Temple and Schur bounds for Mn₄ as a centred triangle

All 4 sites are Mn²⁺ (s = 5/2). H = Σ J Sᵢ·Sⱼ over 6 bonds (model values, cm⁻¹):
J = 5 on 1–3
J = 4 on 1–2
J = 3 on 1–4
J = 1 on 2–3, 2–4, 3–4
Bound E(S), the lowest energy of total spin S, and find the ground state's spin.

Bounds are rounded outwards (lower ones down, upper ones up), and the squared elements w and the terms of Schur's sum are rounded up. Errors and differences come from the printed numbers.

With S(…) summing spins, H is H₀ = S₂·S₄ + S(2,4)·S₃ + 4 S₁·S(2,3,4) plus V = S₁·S₃ − S₁·S₄. If S(2,4) and S(2,3,4) have spins a and b, H₀ has Kambe's levels ε = −1.5 b(b+1) + 2 S(S+1) − 30.625. Piece by piece,
  S₁·S₃ ≥ −(5/2)×(5/2 + 1) = −8.75
  −S₁·S₄ ≥ −(5/2)×(5/2) = −6.25
So V ≥ −8.75 − 6.25 = −15.

By Weyl, a sector's nth level is at least its nth ε − 15; ρ is this bound for n = 2. Its first Kambe state has ⟨H⟩ = η ≥ E, where each bond of V adds J × projection factors × the dot product of the groups it joins. V's squared elements w to other states follow from 6j symbols, and only nonzero ones are listed. Temple gives E ≥ η − Σw/(ρ − η) if η < ρ. The Schur complement gives E ≥ L if L < ρ and Σ w/(ε − 15 − L) ≤ η − L.

S = 5, 21 multiplets: (a, b) = (5, 15/2) at ε = −66.25, (4, 13/2) at −43.75, (5, 13/2) at −43.75, (3, 11/2) at −24.25, …
  η = −66.25 + 1×(1/3)×(−85/4) − 1×(1/3)×(−85/4) = −66.25, and ρ = −58.75.
  To (4, 13/2) at −43.75: w < 2.381
  To (5, 13/2) at −43.75: w = (2×1 + 1)²×50/63 < 7.143
  Temple: E ≥ −66.25 − 9.524/7.5 ≥ −67.520.
  Schur: L = −67.357 works, as 2.381/8.607 + 7.143/8.607 ≤ 0.2767 + 0.83 = 1.1067 ≤ 1.107.

S = 4, 24 multiplets: (a, b) = (4, 13/2) at ε = −63.75, (5, 13/2) at −63.75, (3, 11/2) at −44.25, (4, 11/2) at −44.25, …
  η = −63.75 + 1×(5/13)×(−75/4) − 1×(4/13)×(−75/4) = −1695/26, between −65.1924 and −65.1923. The lowest ε is degenerate, so Weyl's E ≥ −78.75 stands.

S = 3, 24 multiplets: (a, b) = (3, 11/2) at ε = −60.25, (4, 11/2) at −60.25, (5, 11/2) at −60.25, (2, 9/2) at −43.75, …
  η = −60.25 + 1×(5/11)×(−65/4) − 1×(3/11)×(−65/4) = −2781/44, between −63.2046 and −63.2045. The lowest ε is degenerate, so Weyl's E ≥ −75.25 stands.

S = 2, 21 multiplets: (a, b) = (2, 9/2) at ε = −55.75, (3, 9/2) at −55.75, (4, 9/2) at −55.75, (5, 9/2) at −55.75, …
  η = −55.75 + 1×(5/9)×(−55/4) − 1×(2/9)×(−55/4) = −181/3, between −60.3334 and −60.3333. The lowest ε is degenerate, so Weyl's E ≥ −70.75 stands.

Diagonalization certifies −66.68056 ≤ E(5) ≤ −66.68055. Errors from that upper end, relative to η − E ≈ −66.25 + 66.68055 = 0.43055, with Schur and Ritz keeping the lowest Kambe states exactly:
  Weyl: ≥ −81.25 (3384%)
  Temple: ≥ −67.520 (195%)
  1 state: ≥ −67.357 (157%), ≤ −66.25 (100%)
  3 states: ≥ −66.6880 (1.7%), ≤ −66.666 (3.4%)
  6 states: ≥ −66.68066 (0.026%), ≤ −66.68024 (0.072%)

For other spins Weyl gives E(1) ≥ −65.25 from (1, 7/2), E(0) ≥ −58.75 from (0, 5/2), E(6) ≥ −57.25 from (5, 15/2), and no less for the rest. That leaves S = 2, 3, 4 and 5 open. With every sector diagonalized, E(5) ≤ −66.68055 and any other spin has E ≥ −66.0677, so 5 is lowest, by at least 0.61285 cm⁻¹.